A lower bound worked in full for H₂AlF, (4e, 4o)

The model geometry is planar C2v, with these bond lengths in Å: Al–F 1.67; each Al–H 1.58. Angle: H1–Al–H2 126°. H is the Coulomb Hamiltonian of 4 electrons in the 4 natural orbitals of a ¹A₁ CASSCF/cc-pVDZ solution, with 10 inner orbitals (6 a₁, 1 b₁, 3 b₂) kept full.

Orbitals (C2v labels; main atomic weights; outer means beyond the valence shells):
1 (b₁): F 2pπ
2 (a₁): on F; F 2p 82%
3 (a₁): partly outer F p
4 (b₁): outer F p

With E_pq = Σ_σ a†_pσ a_qσ, and leaving out the constant energy of the nuclei and inner orbitals, H = Σ h_pq E_pq + ½ Σ (pq|rs)(E_pq E_rs − δ_qr E_ps). The integrals below, rounded to whole millihartrees (mEh), define this finite model, whose lower bounds say nothing about the continuum. Those not related to them by permutation symmetry are zero.
h₁₁ = −2864, h₂₂ = −3084, h₃₃ = −1554, h₄₄ = −1373, h₁₄ = −657, h₂₃ = −662
(11|11) = 820, (22|22) = 861, (33|33) = 691, (44|44) = 597, (11|22) = 741, (11|33) = 647, (11|44) = 675, (22|33) = 744, (22|44) = 629, (33|44) = 578
(12|12) = 53, (13|13) = 26, (14|14) = 182, (23|23) = 201, (24|24) = 24, (34|34) = 49
(11|14) = 246, (11|23) = 214, (12|13) = 14, (12|24) = 13, (12|34) = 43, (13|24) = 25, (13|34) = 5, (14|22) = 208, (14|23) = 149, (14|33) = 169, (14|44) = 185, (22|23) = 243, (23|33) = 188, (23|44) = 160, (24|34) = 4

Enclose its lowest singlet energy E by a trial state and a certificate short enough to check.

Energy bounds are rounded outwards (lower ones down, upper ones up), and floors on eigenvalues and the certificate's constant are rounded down. Gaps come from the printed energies.

The determinant Φ with occupations |2200⟩ has E₀ = 2h₁₁ + 2h₂₂ + (11|11) + (22|22) + 4(11|22) − 2(12|12) = −7357. These orthogonal functions have its spin:
E₃₂E₄₁Φ, with squared norm 4 and coupling to Φ −2(13|24) + 4(14|23) = 546
E₃₂²Φ/2, with coupling to Φ (23|23) = 201, lies −2h₂₂ + 2h₃₃ − (22|22) + (33|33) − 4(11|22) + 4(11|33) + 2(12|12) − 2(13|13) = 2568 above it
E₄₁²Φ/2, with coupling to Φ (14|14) = 182
On Φ and these, H − E₀ has the lower triangle [0; 546, 11212; 201, 510, 2568; 182, 510, 0, 2369]. The coefficients 1, −0.04, −0.07, −0.07 give E ≤ −7357 − 49.4575/1.0162 ≤ −7405.66. Full CI, which is numerically exact, gives E ≤ −7407.968, so the correlation energy E₀ − E is 50.968 mEh.

On 4 electrons, H is a sum over pairs of K = (h + h′)/3 + v, where h and h′ act on the pair's two electrons and v is their repulsion. A singlet has on average 3 singlet and 3 triplet pairs. Each costs at least K's lowest eigenvalue for its spin (the D condition). The normalized pair 11 has 2×(−2864)/3 + 820 = −1089.3, and 12 has (−2864 − 3084)/3 + 741 ± 53. Here are K's blocks, as rounded lower triangles, each with a floor on its eigenvalues that was proved by exact elimination.
Singlet 11, 14, 22, 23, 33, 44: [−1089.3; 38.2, −555.3; 53.0, 18.4, −1195.0; 19.8, 68.0, 31.6, −601.0; 26.0, 7.1, 201.0, −46.2, −345.0; 182.0, −48.1, 24.0, 5.7, 49.0, −318.3] ≥ −1256.6
Singlet 12, 13, 24, 34: [−1188.7; 7.3, −799.7; 2.0, 192.0, −832.7; 174.0, −45.0, −56.7, −348.7] ≥ −1224.1
Triplet 12, 13, 24, 34: [−1294.7; −20.7, −851.7; 24.0, −106.0, −880.7; −124.0, 55.0, −64.7, −446.7] ≥ −1313.2
Triplet 14, 23: [−919.3; 18.0, −1003.0] ≥ −1006.8
So E ≥ −3×1256.6 − 3×1313.2 = −7709.4, a gap of 591% of the correlation energy.

Holes give the Q condition. The full shell has the Fock elements F₁₁ = −2864 + 820 + 2×741 − 53 + 2×647 − 26 + 2×675 − 182 = 1821, F₂₂ = −3084 + 861 + 2×741 − 53 + 2×744 − 201 + 2×629 − 24 = 1727, F₃₃ = −1554 + 691 + 2×647 − 26 + 2×744 − 201 + 2×578 − 49 = 2799, F₄₄ = −1373 + 597 + 2×675 − 182 + 2×629 − 24 + 2×578 − 49 = 2733, F₁₄ = 510 and F₂₃ = 499, and the energy tr(h + F) = 205. Its 4 holes have −F for h and the same repulsion, and form 3 singlet and 3 triplet pairs.
Singlet 11, 14, 22, 23, 33, 44: [−394.0; 107.5, −661.0; 53.0, 18.4, −290.3; 19.8, 68.0, 108.4, −563.7; 26.0, 7.1, 201.0, 30.6, −1175.0; 182.0, 21.2, 24.0, 5.7, 49.0, −1225.0] ≥ −1286.3
Singlet 12, 13, 24, 34: [−388.7; 61.7, −867.0; 51.0, 192.0, −833.7; 174.0, 4.0, −2.3, −1217.0] ≥ −1252.5
Triplet 12, 13, 24, 34: [−494.7; 33.7, −919.0; −25.0, −106.0, −881.7; −124.0, 6.0, −10.3, −1315.0] ≥ −1334.0
Triplet 14, 23: [−1025.0; 18.0, −965.7] ≥ −1030.1
So E ≥ 205 − 3×1286.3 − 3×1334.0 = −7655.9, a gap of 486%.

Subtracting squares first does better. Let γ_pq = ⟨E_pq⟩ and Γ_pq,rs = Σ_στ ⟨a†_pσ a†_qτ a_sτ a_rσ⟩ = Γ_qp,sr = Γ_rs,pq in a real state, so that ⟨H⟩ = Σ h_pq γ_pq + ½ Σ (pr|qs) Γ_pq,rs. ‖B‖² is ⟨B†B⟩ summed over any spin components, P†_pq = a†_p↑a†_q↓ + a†_q↑a†_p↓ (one term if p = q), and σ_pq = a†_p σ a_q with Pauli's matrices.
s₁ = ‖E₂₃ + 0.97E₁₄ + 0.17E₃₂ + 0.15E₄₁‖² = 0.0225γ₁₁ + 0.0289γ₂₂ + γ₃₃ + 0.9409γ₄₄ + 0.9634Γ₁₄,₄₁ + 1.0289Γ₂₃,₃₂ + 0.291Γ₁₁,₄₄ + 0.6298Γ₁₂,₄₃ + 1.991Γ₁₃,₄₂ + 0.34Γ₂₂,₃₃
s₂ = ‖σ₂₃ − 0.49σ₂₂ − 0.07σ₃₂‖² = 0.735γ₂₂ + 3γ₃₃ − 2.94γ₂₃ − 0.7203Γ₂₂,₂₂ − 2.0098Γ₂₃,₂₃ − 1.0049Γ₂₃,₃₂ + 2.7342Γ₂₂,₂₃ + 0.42Γ₂₂,₃₃
s₃ = ‖P†₁₁ + 0.13P†₁₄ + 0.07P†₄₄‖² = 1.0387 − 1.0169γ₁₁ − 0.0218γ₄₄ − 0.2782γ₁₄ + 0.5Γ₁₁,₁₁ + 0.0169Γ₁₄,₁₄ + 0.0169Γ₁₄,₄₁ + 0.00245Γ₄₄,₄₄ + 0.26Γ₁₁,₁₄ + 0.07Γ₁₁,₄₄ + 0.0182Γ₁₄,₄₄
s₄ = ‖E₄₃ + 0.94E₁₃ + 0.9E₁₂ + 0.6E₂₁‖² = 0.36γ₁₁ + 0.81γ₂₂ + 1.8836γ₃₃ + 1.692γ₂₃ + 1.17Γ₁₂,₂₁ + 0.8836Γ₁₃,₃₁ + Γ₃₄,₄₃ + 1.08Γ₁₁,₂₂ + 1.128Γ₁₁,₂₃ + 1.692Γ₁₂,₃₁ + 1.8Γ₁₃,₂₄ + 1.88Γ₁₃,₃₄ + 1.2Γ₁₄,₂₃
s₅ = ‖E₂₄ + 0.98E₃₄ + 0.93E₂₁‖² = 0.8649γ₁₁ + 1.9604γ₄₄ + 1.86γ₁₄ + 0.8649Γ₁₂,₂₁ + Γ₂₄,₄₂ + 0.9604Γ₃₄,₄₃ + 1.86Γ₁₂,₂₄ + 1.8228Γ₁₃,₂₄ + 1.96Γ₂₄,₄₃
s₆ = ‖E₁₃ − 0.56E₁₂ − 0.3E₄₃ − 0.23E₂₁‖² = 0.0529γ₁₁ + 0.3136γ₂₂ + 1.09γ₃₃ − 1.12γ₂₃ + 0.3665Γ₁₂,₂₁ + Γ₁₃,₃₁ + 0.09Γ₃₄,₄₃ + 0.2576Γ₁₁,₂₂ − 0.46Γ₁₁,₂₃ − 1.12Γ₁₂,₃₁ + 0.336Γ₁₃,₂₄ − 0.6Γ₁₃,₃₄ + 0.138Γ₁₄,₂₃
s₇ = ‖E₂₄ − 0.65E₂₁ − 0.41E₃₄‖² = 0.4225γ₁₁ + 1.1681γ₄₄ − 1.3γ₁₄ + 0.4225Γ₁₂,₂₁ + Γ₂₄,₄₂ + 0.1681Γ₃₄,₄₃ − 1.3Γ₁₂,₂₄ + 0.533Γ₁₃,₂₄ − 0.82Γ₂₄,₄₃
s₈ = ‖σ₂₃ + 0.55σ₁₄ − 0.1σ₃₂ − 0.07σ₄₁‖² = 0.0147γ₁₁ + 0.03γ₂₂ + 3γ₃₃ + 0.9075γ₄₄ − 0.6148Γ₁₄,₁₄ − 0.3074Γ₁₄,₄₁ − 2.02Γ₂₃,₂₃ − 1.01Γ₂₃,₃₂ + 0.231Γ₁₁,₄₄ + 0.5Γ₁₂,₃₄ + 0.25Γ₁₂,₄₃ − 2.228Γ₁₃,₂₄ − 1.114Γ₁₃,₄₂ + 0.6Γ₂₂,₃₃
s₉ = ‖E₁₄ − 0.97E₂₃ + 0.01E₃₂ − 0.01E₄₁‖² = 0.0001γ₁₁ + 0.0001γ₂₂ + 0.9409γ₃₃ + γ₄₄ + 1.0001Γ₁₄,₄₁ + 0.941Γ₂₃,₃₂ − 0.02Γ₁₁,₄₄ + 0.0394Γ₁₂,₄₃ − 1.9402Γ₁₃,₄₂ − 0.0194Γ₂₂,₃₃
s₁₀ = ‖E₂₄ + 0.17E₁₂‖² = 0.0289γ₂₂ + γ₄₄ + 0.0289Γ₁₂,₂₁ + Γ₂₄,₄₂ + 0.34Γ₁₄,₂₂

In ⟨H⟩ − 392s₁ − 18.3s₂ − 281.2s₃ − 39s₄ − 23.6s₅ − 28s₆ − 11s₇ − 60s₈ − 118s₉ − 60s₁₀, these coefficients change:
constant: −1.0387×281.2 ≥ −292.09
γ₁₁: −2864 − 0.0225×392 + 1.0169×281.2 − 0.36×39 − 0.8649×23.6 − 0.0529×28 − 0.4225×11 − 0.0147×60 − 0.0001×118 ≈ −2628.34
γ₂₂: −3084 − 0.0289×392 − 0.735×18.3 − 0.81×39 − 0.3136×28 − 0.03×60 − 0.0001×118 − 0.0289×60 ≈ −3152.7
γ₃₃: −1554 − 392 − 3×18.3 − 1.8836×39 − 1.09×28 − 3×60 − 0.9409×118 ≈ −2395.91
γ₄₄: −1373 − 0.9409×392 + 0.0218×281.2 − 1.9604×23.6 − 1.1681×11 − 0.9075×60 − 118 − 60 ≈ −2027.27
γ₁₄: −1314 + 0.2782×281.2 − 1.86×23.6 + 1.3×11 ≈ −1265.37
γ₂₃: −1324 + 2.94×18.3 − 1.692×39 + 1.12×28 ≈ −1304.83
Γ₁₁,₁₁: 410 − 0.5×281.2 = 269.4
Γ₁₂,₂₁: 53 − 1.17×39 − 0.8649×23.6 − 0.3665×28 − 0.4225×11 − 0.0289×60 ≈ −29.69
Γ₁₃,₃₁: 26 − 0.8836×39 − 28 ≈ −36.46
Γ₁₄,₁₄: 675 − 0.0169×281.2 + 0.6148×60 ≈ 707.14
Γ₁₄,₄₁: 182 − 0.9634×392 − 0.0169×281.2 + 0.3074×60 − 1.0001×118 ≈ −299.97
Γ₂₂,₂₂: 430.5 + 0.7203×18.3 ≈ 443.68
Γ₂₃,₂₃: 744 + 2.0098×18.3 + 2.02×60 ≈ 901.98
Γ₂₃,₃₂: 201 − 1.0289×392 + 1.0049×18.3 + 1.01×60 − 0.941×118 ≈ −234.38
Γ₂₄,₄₂: 24 − 23.6 − 11 − 60 = −70.6
Γ₃₄,₄₃: 49 − 39 − 0.9604×23.6 − 0.09×28 − 0.1681×11 ≈ −17.03
Γ₄₄,₄₄: 298.5 − 0.00245×281.2 ≈ 297.81
Γ₁₁,₁₄: 492 − 0.26×281.2 ≈ 418.89
Γ₁₁,₂₂: 53 − 1.08×39 − 0.2576×28 ≈ 3.67
Γ₁₁,₂₃: 28 − 1.128×39 + 0.46×28 ≈ −3.11
Γ₁₁,₄₄: 182 − 0.291×392 − 0.07×281.2 − 0.231×60 + 0.02×118 ≈ 36.74
Γ₁₂,₂₄: 26 − 1.86×23.6 + 1.3×11 ≈ −3.6
Γ₁₂,₃₁: 28 − 1.692×39 + 1.12×28 ≈ −6.63
Γ₁₂,₃₄: 50 − 0.5×60 = 20
Γ₁₂,₄₃: 298 − 0.6298×392 − 0.25×60 − 0.0394×118 ≈ 31.47
Γ₁₃,₂₄: 86 − 1.8×39 − 1.8228×23.6 − 0.336×28 − 0.533×11 + 2.228×60 ≈ 91.19
Γ₁₃,₃₄: 10 − 1.88×39 + 0.6×28 = −46.52
Γ₁₃,₄₂: 298 − 1.991×392 + 1.114×60 + 1.9402×118 ≈ −186.69
Γ₁₄,₂₂: 26 − 0.34×60 = 5.6
Γ₁₄,₂₃: 86 − 1.2×39 − 0.138×28 ≈ 35.34
Γ₁₄,₄₄: 370 − 0.0182×281.2 ≈ 364.88
Γ₂₂,₂₃: 486 − 2.7342×18.3 ≈ 435.96
Γ₂₂,₃₃: 201 − 0.34×392 − 0.42×18.3 − 0.6×60 + 0.0194×118 ≈ 26.32
Γ₂₄,₄₃: 8 − 1.96×23.6 + 0.82×11 ≈ −29.24
Sharing each, unrounded, among its equal moments gives new integrals, and a new K.
Singlet 11, 14, 22, 23, 33, 44: [−1213.43; −2.05, −1144.71; 3.67, 3.96, −1214.43; −2.20, 42.67, 0.72, −1181.93; 26.00, 7.07, 26.32, −41.68, −906.27; 36.74, −40.24, 24.00, 5.66, 49.00, −755.89] ≥ −1218.03
Singlet 12, 13, 24, 34: [−1215.70; −6.79, −1064.21; −4.69, −47.75, −1168.25; 25.73, −65.15, −72.09, −913.43] ≥ −1218.05
Triplet 12, 13, 24, 34: [−1156.33; −0.16, −991.29; 1.10, 138.94, −1027.05; −5.73, 18.63, −42.85, −879.36] ≥ −1156.46
Triplet 14, 23: [−544.76; −7.33, −713.18] ≥ −713.50
So E ≥ −292.09 − 3×1218.05 − 3×1156.46 = −7415.62, a gap of 15%, and with the short trial state −7415.62 ≤ E ≤ −7405.66.

What each square buys, with the weights optimized afresh each time:
square | E ≥ with those up to it | E ≥ with all but it
s₁ | −7631 | −7541.6
s₂ | −7568.7 | −7423.3
s₃ | −7550.1 | −7557.2
s₄ | −7452.1 | −7513.9
s₅ | −7441.0 | −7429.0
s₆ | −7427.1 | −7425.1
s₇ | −7424.7 | −7417.7
s₈ | −7420.3 | −7423.6
s₉ | −7418.7 | −7419.6
s₁₀ | −7415.3 | −7418.7

A semidefinite program over all squares of aa, a†a† and a†a (DQG) certifies −7408.560 (a gap of 1.2%, in 0.02 s). Adding T1 and T2′, the sums of two squares of cubic operators whose three-electron terms cancel, gives −7408.065 (a gap of 0.19%, in 0.06 s).